How low can the energy of IF₇ go?

116 nonrelativistic electrons move in the continuum among 8 fixed point nuclei: one of charge 53 and seven of charge 9. All Coulomb terms are included. E is the infimum of the ground-state energy, in hartrees, over all positions of the nuclei at which balls around them don't overlap, of radius 1.4 bohr for I and 1 bohr for F. Bound it by hand.

Final and intermediate bounds are rounded outwards (lower ones down, upper ones up) unless marked ≈, with the constant K rounded down. Gaps come from the printed bounds.

1. The united atom. Drop every repulsion, and give a nucleus of charge Z the share Z/116 of the kinetic energy. The Hamiltonian becomes an average of bare atoms of charge 116, whose shells fill as 2, 8, 18, 32, 50, 6:
E ≥ −6728·(2 + 8/4 + 18/9 + 32/16 + 50/25 + 6/36) = −205204/3 ≥ −68410.

2. The nearest nucleus. The potential is linear in each nuclear charge, so at worst each is 0 or 53. By Baxter's inequality the whole potential energy is at least −Σ 107/dᵢ, where dᵢ is electron i's distance from the nearest nucleus. The kinetic energy at density ρ is at least K∫ρ^(5/3) (Lieb–Thirring), with K = 2.23 (Frank, Hundertmark, Jex and Nam), and Kρ^(5/3) − Wρ ≥ −cW₊^(5/2) with c = 0.4(0.6/K)^(3/2). Here c ≤ 0.0559. For W = 107/d − 107/0.11, ∫W₊^(5/2) ≤ 8·(5π²/4)·107^(5/2)·√0.11 ≤ 3877000, so
E ≥ −0.0559·3877000 − 116·107/0.11 ≥ −329570.

3. Neutral balls. By Lieb and Oxford, Σ 1/rᵢⱼ averages at least the Hartree energy D less 1.68∫ρ^(4/3). Since 1.68ρ^(4/3) ≤ 0.12ρ^(5/3) + 0.84²ρ/0.12, that costs 0.84²·116/0.12 ≤ 682.1 and leaves K = 2.11, with c ≤ 0.0607. Replace D by its tangent at a set of spherical clouds, each of which screens one nucleus to W = Z(1 − r/R)²/r within a radius R that fits in its ball. By Newton's theorem the clouds' mutual energy cancels the nuclear repulsion. Each cloud's own energy is 2Z²/(3R), and ∫W^(5/2) = (2048π/693)Z^(5/2)√R.
I, with R = 0.47: 2·53²/(3·0.47) + 0.0607·(2048π/693)·53^(5/2)·√0.47 ≤ 11890
F, with R = 0.85: 2·9²/(3·0.85) + 0.0607·(2048π/693)·9^(5/2)·√0.85 ≤ 189.8
So E ≥ −11890 − 7·189.8 − 682.1 ≥ −13910.

4. Separate atoms as the trial state. For this bound, take the fillings 1s² 2p⁶ 2s² 3d¹⁰ 3s² 3p⁶ 4f¹⁴ 4s² 4p⁶ 4d³ and 1s² 2p⁶ 2s¹, which needn't be the atom's own. Average over determinants and drop exchange. By Newton's theorem each pair repels by at most ⟨1/r⟩ of its later member, so each subshell sees a point charge Z* and can be hydrogenic. Within a nodeless one there is a further factor 1 − C(4n, 2n)/16ⁿ, at most 5/8 for 1s, 0.73 for 2p, 0.78 for 3d and 0.81 for 4f. Some combination of hydrogenic 3d and 4d is orthogonal to the 3d already chosen, and serves as 4d with energy at most −Z*²/32; likewise for 2s, 3s, 3p, 4s and 4p.
I 1s²: Z* = 53 − 5/16 = 52.6875, energy −2·52.6875²/2 ≤ −2775
I 2p⁶: Z* = 53 − 2 − 2.5·0.73 = 49.175, energy −6·49.175²/8 ≤ −1813
I 2s²: Z* = 53 − 8 − 0.5 = 44.5, energy −2·44.5²/8 ≤ −495
I 3d¹⁰: Z* = 53 − 10 − 4.5·0.78 = 39.49, energy −10·39.49²/18 ≤ −866
I 3s²: Z* = 53 − 20 − 0.5 = 32.5, energy −2·32.5²/18 ≤ −117
I 3p⁶: Z* = 53 − 22 − 2.5 = 28.5, energy −6·28.5²/18 ≤ −270
I 4f¹⁴: Z* = 53 − 28 − 6.5·0.81 = 19.735, energy −14·19.735²/32 ≤ −170
I 4s²: Z* = 53 − 42 − 0.5 = 10.5, energy −2·10.5²/32 ≤ −6.8
I 4p⁶: Z* = 53 − 44 − 2.5 = 6.5, energy −6·6.5²/32 ≤ −7.9
I 4d³: Z* = 53 − 50 − 1 = 2, energy −3·2²/32 ≤ −0.37
F 1s²: Z* = 9 − 5/16 = 8.6875, energy −2·8.6875²/2 ≤ −75.47
F 2p⁶: Z* = 9 − 2 − 2.5·0.73 = 5.175, energy −6·5.175²/8 ≤ −20.08
F 2s¹: Z* = 9 − 8 = 1, energy −1²/8 ≤ −0.12
Adding the atoms, E ≤ −6521.07 − 7·95.67 ≤ −7190.

Result: −13910 ≤ E ≤ −7190. Relative to the trial state's total binding, 7190, the gaps are 851% (united atom), 4484% (Baxter and Lieb–Thirring) and 93.5% (neutral balls). Step 1 isn't extensive: for 4 copies of IF₇ the united atom gives −107648·(2 + 8/4 + 18/9 + 32/16 + 50/25 + 72/36 + 98/49 + 128/64 + 56/81) ≈ −1797000, below step 2's −1318280.